Ternary alloy on the breathing kagome lattice: how to share the energy among clusters

The infinite breathing kagome lattice has sites (0,0), (2,0), (0,2), repeated with periods (5,0) and (0,5), with metric R² = x² + xy + y². Each site holds an atom X, Y or Z. An X or Y has the energy −μ, and a pair of them has V, labelled by its symmetry class and species. Z has no energy.

class | R² | example | pairs per site
1 | 4 | (0,0) to (2,0) | 1
2 | 9 | (−3,0) to (0,0) | 1

Bound the ground-state energy per site, E₀, for (V₁_XX, V₁_YY, V₁_XY, V₂_XX, V₂_YY, V₂_XY, μ_X, μ_Y) = (12, 8, 2, 1, 2, 9, 13, 6), (8, 7, 3, 7, −1, −7, 8, 2) and (4, 2, 4, 3, 1, 1, 7, 5).

With θ and P the fractions of sites and of ordered pairs that hold those species, the energy per site is E = V₁_XX P₁_XX + V₁_YY P₁_YY + 2V₁_XY P₁_XY + V₂_XX P₂_XX + V₂_YY P₂_YY + 2V₂_XY P₂_XY − μ_X θ_X − μ_Y θ_Y. If a cluster's energy ε averages to E over its symmetry images, then E₀ ≥ min ε. Equal shares divide each coefficient by the number of such terms in the cluster. Optimized shares, from a linear program, move weight between terms that are congruent under the lattice's symmetries. Consistent marginals also allow differences of congruent products that are not in H, which average to zero too. Every bound is checked exactly on all states. The clusters need not be nested, and a site's letter also stands for its value.

sites | cluster | terms in θ_X, θ_Y, P₁_XX, P₁_YY, P₁_XY, P₂_XX, P₂_YY, P₂_XY | states up to symmetry
4 | a (−3,0), b (0,0), c (−5,2), d (0,2) | 4, 4, 2, 2, 4, 1, 1, 2 | 45
5 | a (0,−3), b (−3,0), c (0,0), d (2,0), e (0,2) | 5, 5, 3, 3, 6, 3, 3, 6 | 135
7 | a (0,−3), b (−5,0), c (−3,0), d (0,0), e (2,0), f (−5,2), g (0,2) | 7, 7, 6, 6, 12, 3, 3, 6 | 1134

For (12, 8, 2, 1, 2, 9, 13, 6), take species Y where 2x + y ≡ 0, 7 mod 10; species X for 2, 5; otherwise species Z (6-site cell). Its moments (θ_X, θ_Y, P₁_XX, P₁_YY, P₁_XY, P₂_XX, P₂_YY, P₂_XY) are (1/3, 1/3, 0, 0, 1/6, 1/6, 1/6, 0), so E₀ ≤ −31/6. The table gives a lowest state of each cluster under equal shares, and its lower bounds. Gaps, in brackets, are relative to the ordering energy (a uniformly random configuration’s energy minus this one’s), −4/3 + 31/6 = 23/6. Consistent marginals gain nothing over optimized shares on these clusters.

sites | lowest state | equal | optimized
4 | ZXXY | −7 (48%) | −13/2 (35%)
5 | XXZXY | −8 (74%) | −31/6
7 | XXZZXYY | −139/21 (38%) | −31/6

So E₀ = −31/6. On 4 sites equal shares pick ZXXY, which, averaged over the cluster's symmetries, gives ⟨aʸ⟩ = 0 but ⟨cʸ⟩ = 1/2 (aˣ is 1 if a holds X, and otherwise 0), although these are congruent.

For (8, 7, 3, 7, −1, −7, 8, 2), take species Y where 2x + y ≡ 2, 9 mod 10; species X for 0, 5; otherwise species Z (6-site cell). Its moments are (1/3, 1/3, 0, 0, 1/6, 0, 1/6, 1/6), so E₀ ≤ −29/6. Gaps, in brackets, are relative to the ordering energy, −17/9 + 29/6 = 53/18. Consistent marginals gain nothing over optimized shares on these clusters.

sites | lowest state | equal | optimized
4 | XYZX | −10 (175%) | −9 (142%)
5 | XYYZX | −8 (108%) | −29/6
7 | XZYYZXX | −8 (108%) | −29/6

So E₀ = −29/6.

For (4, 2, 4, 3, 1, 1, 7, 5), take species Y where 2x + y ≡ 2, 4 mod 10; species X for 7, 9; otherwise species Z (6-site cell). Its moments are (1/3, 1/3, 1/6, 1/6, 0, 0, 0, 1/6), so E₀ ≤ −8/3. Gaps, in brackets, are relative to the ordering energy, −16/9 + 8/3 = 8/9. Consistent marginals gain nothing over optimized shares on these clusters. An entry “same” repeats the bound to its left.

sites | lowest state | equal | optimized
4 | ZZXX | −7/2 (94%) | same
5 | XYZXX | −53/15 (98%) | −8/3
7 | XXZZXXX | −11/3 (113%) | −8/3

So E₀ = −8/3. On 5 sites equal shares pick XYZXX, which gives ⟨cˣ⟩ = 0 but ⟨dˣ⟩ = 1.

The linear programs for the two largest clusters took 0.07 s on 5 sites and 0.5 s on 7 sites.